Ground state of 18 particles with the Riesz repulsion 1/r⁶ in a 3D harmonic trap

18 identical classical particles move in 3 dimensions, each with the energy U = ρ²/2 at distance ρ from the centre. Each of the 153 pairs adds v = 1/r⁶, with r the straight-line distance. Enclose the lowest energy E₀ over all configurations.

Bounds are rounded outwards (lower ones down, upper ones up). Gaps come from the printed bounds.

The tangent in r² at r = 1.8 gives v ≥ 0.1176 − 0.027224r² (rounded outwards). As Σ_pairs r² ≤ 18 Σρ², each particle is left with U − 0.490032ρ² ≥ 0, and E₀ ≥ 17.9.

The best of 600 numerical descents (point group C4v), with its particles grouped by ρ, and with distances and energies from the unrounded positions:
particles | ρ | nearest r | ΣU | Σv within
1 | 0.046 | 1.492 | 0.001 | 0
17 | 1.46 to 1.8 | 1.36 to 1.38 | 21.449 | 6.020
Pairs between rows add 1.130. The total, verified and rounded up, gives E₀ ≤ 28.600.

Let K(x, x′) = Σ_m K_m(ρ, ρ′) P_m(cos γ), with Legendre polynomials of the angle γ at the centre. If each K_m is a positive semidefinite form in a few functions of ρ, then Σ_ij K, with i = j included, is a sum of squares. Subtracting it and sharing the one-body terms among the pairs gives E₀ ≥ 153 min [v − 2K(x, x′) + W(x) + W(x′)] with W = [U − K(x, x)]/17. With functions adapted to the trial configuration above, a semidefinite program picks K at sampled positions, and the minimum is then bounded rigorously on small cells, and far out by the growth of U. Its dual, the relaxed optimum, is a pair distribution that no configuration need have. The table gives its (uncertified) particle count and mean ρ in zones cut midway between the rows above. Gaps are relative to 18a|v′(a)| = 16.3, with a = 1.37 the median nearest distance.
functions for m = 0, 1, … | relaxed optimum | lower bound | gap | seconds
3 1 1 | 1.67 at 0.15, 16.33 at 1.29 | 19.76 | 54% | 5.6
4 2 1 1 1 | 0.12 at 0.5, 17.88 at 1.31 | 22.92 | 35% | 6.3
4 3 2 2 1 1 1 | 1.07 at 0.17, 16.93 at 1.52 | 27.19 | 8.7% | 8.7
5 4 3 3 2 2 1 1 1 | 1.26 at 0.26, 16.74 at 1.58 | 28.177 | 2.6% | 8.7
6 4 4 3 3 2 2 2 1 1 1 0 1 | 1.14 at 0.15, 16.86 at 1.58 | 28.229 | 2.3% | 8.9

A harmonic costs nothing on a thin shell where its own sum vanishes. On the trial's largest row, the unrounded angles give Σ_ij P_m(cos γ) = 0.004, 0.05, 0.24, 0.06, 0.86, 4.63, 63.8, 35.08, 1.84, 7.62, 3.5, 10.26 for m = 1 to 12. Of the best kernel's gap of 0.371 (with shares from unrounded values), 29% is the trial's Σ_ij K, led by m = 5 (11%), m = 6 (6%), m = 3 (5%) and m = 2 (3%). Passing from sampled positions to whole cells loses 12%, and the rest is pairs above the minimum.

The number n of particles with ρ < 0.75 is 1 in the trial and 1.00 in the best kernel's relaxed optimum. Adding up the table's zones by their means would give 1.14, but the cut runs through a zone. Once n is fixed, pairs with two, one or no particles there can have separate minima. For n = 1 a new kernel gives 17 × 0.184487 + 136 × 0.184711 ≥ 28.256. One more kernel is made for n = 0 and one for n = 2 to 18 together (37 s in all), and each n takes the best bound from any kernel, the earlier ones included:
n | E, at least
0 | 28.606
1 | 28.256
2 | 28.357
3 | 28.576
4 to 18 | 28.811
Bounds above 28.600 rule out all but n = 1 to 3 for a ground state. In all, 28.256 ≤ E₀ ≤ 28.600, a gap of 2.1% against the tangent's 66%.